Can HeH₃⁴⁺ as a centred triangle hold together at any size?

Nucleus 1 (charge 2) is at (0,0,0); nuclei 2–4 (charge 1) are at height z = 0, a from the z axis, at azimuths 0°, 120° and 240°. They are held fixed. An electron in ℝ³, at distances r₁, …, r₄ from them, has H = −½Δ − 2/r₁ − 1/r₂ − 1/r₃ − 1/r₄ in atomic units. Does its ground energy E(a), plus the nuclear repulsion, ever fall below He⁺'s −2? If the charges are multiplied by t, below which t* does some size fall under the scaled atom's −2t²?

Bounds are rounded outwards (lower ones down, upper ones up), with coefficients of −1/a² rounded up and sizes after "up to" rounded down. The gap comes from the printed bounds.

The point group D₃h makes the sites within {2–4} equivalent. The repulsion is u/a with u = 6/1 + 3/1.73, which with exact distances is between 7.73 and 7.74. So HeH₃⁴⁺ can be bound only where B = a(−2 − E) exceeds u.

Large a. For any vector field F, ‖∇ψ + Fψ‖² ≥ 0 shows that E is above the least value of W = potential + ½div F − ½F². Take F radial, of size Z(1 − r²/(0.5a)²), within 0.5a of each nucleus Z, and zero elsewhere. There the other charges Z′, at distances xa, attract by at most Φ/a + Gr/a², with Φ = Σ Z′/x and G = Σ Z′/(x(x − 0.5)). So W ≥ −Z²/2 − Φ/a − Gr/a² + (Z²r²/2 − 2Zr)/(0.5a)². Minimizing over r leaves −Z²/2 − Φ/a − (2 + 0.25G/Z)²/(0.5a²). Outside, W is harmonic, and it jumps up on leaving a sphere, so it is no lower. With exact distances and Φ and G rounded up, E is above the least of these:
site 1: Φ = 3/1 ≈ 3 and G = 3/(1×0.5) ≈ 6, giving −2 − 3/a − 15.2/a²;
site 2: Φ = 2/1 + 2/1.73 ≈ 3.16 and G = 2/(1×0.5) + 2/(1.73×1.23) ≈ 4.94, giving −0.5 − 3.16/a − 21/a².

Small a. E rises with a (Lieb–Simon) from the united atom's −12.5, so B ≤ u up to a = 7.73/10.5 ≥ 0.73. Birman–Schwinger floors carry that on. They keep 3 shells of Sturmians a site, and overstate the attraction by giving all later shells the next one's strength, 1/4:
E(0.73) ≥ −5.85 covers a ≤ 7.73/3.85, so up to 2.
E(2) ≥ −3.91 covers a ≤ 7.73/1.91, so up to 4.
From 4 on, the large-a formula gives B ≤ 6.8 ≤ 7.73. So no size of this HeH₃⁴⁺ is bound. With 1 and 2 shells the steps only get to 1.8 and 3. It takes 2 steps with 3 shells (20 ms) and 2 steps with 4 shells (20 ms).

Charges times t, at size a/t, have t² times the energy and t³ times the repulsion, so t* = sup B/u. (Below it the cluster beats one atom and bare nuclei, though it may still break up in other ways.) The floors below use 19 shells, or where starred Neumann bracketing with a sphere around each nucleus. Between rows E rises, and a²E lies above its chord, being a minimum of functions linear in a. That gives a ceiling on B throughout the stretch from the row before. The last column, from Gaussians, is uncertified.
a | E ≥ | B ≤ | B ≤, throughout | B ≈
0.25 | −9.148 | 1.79 | 2.29 | 1.79
0.5 | −6.956 | 2.48 | 2.48 | 2.48
0.75 | −5.711 | 2.79 | 2.79 | 2.78
1 | −4.922 | 2.93 | 2.93 | 2.92
1.25 | −4.386 | 2.99 | 2.99 | 2.98
1.5 | −4.004 | 3.01 | 3.02 | 3.00
2 | −3.508 | 3.02 | 3.09 | 3.01
2.5 | −3.208 | 3.02 | 3.08 | 3.00
3 | −3.009 | 3.03 | 3.07 | 3.00
4 | −2.764 | 3.06 | 3.19 | 3.00
5 | −2.621 | 3.11 | 3.20 | 3.00
6 | −2.529 | 3.18 | 3.24 | 3.00
7.5 | −2.442 | 3.32 | 3.43 | 3.00
10 | −2.365 | 3.65 | 3.88 | 3.00
12.5 | −2.324* | 4.05 | 4.18 | 3.00
15 | −2.259* | 3.89 | 4.20 | 3.00
Beyond 15, the large-a formula gives B ≤ 4.02. As a → ∞, He⁺'s 1s orbital takes B to its Φ, at least 2.99. The ceiling 4.2 comes from 12.5 ≤ a ≤ 15. So 2.99/7.74 ≤ t* ≤ 4.2/7.73, or t* is in [0.386, 0.544], a gap of 41% of the lower end.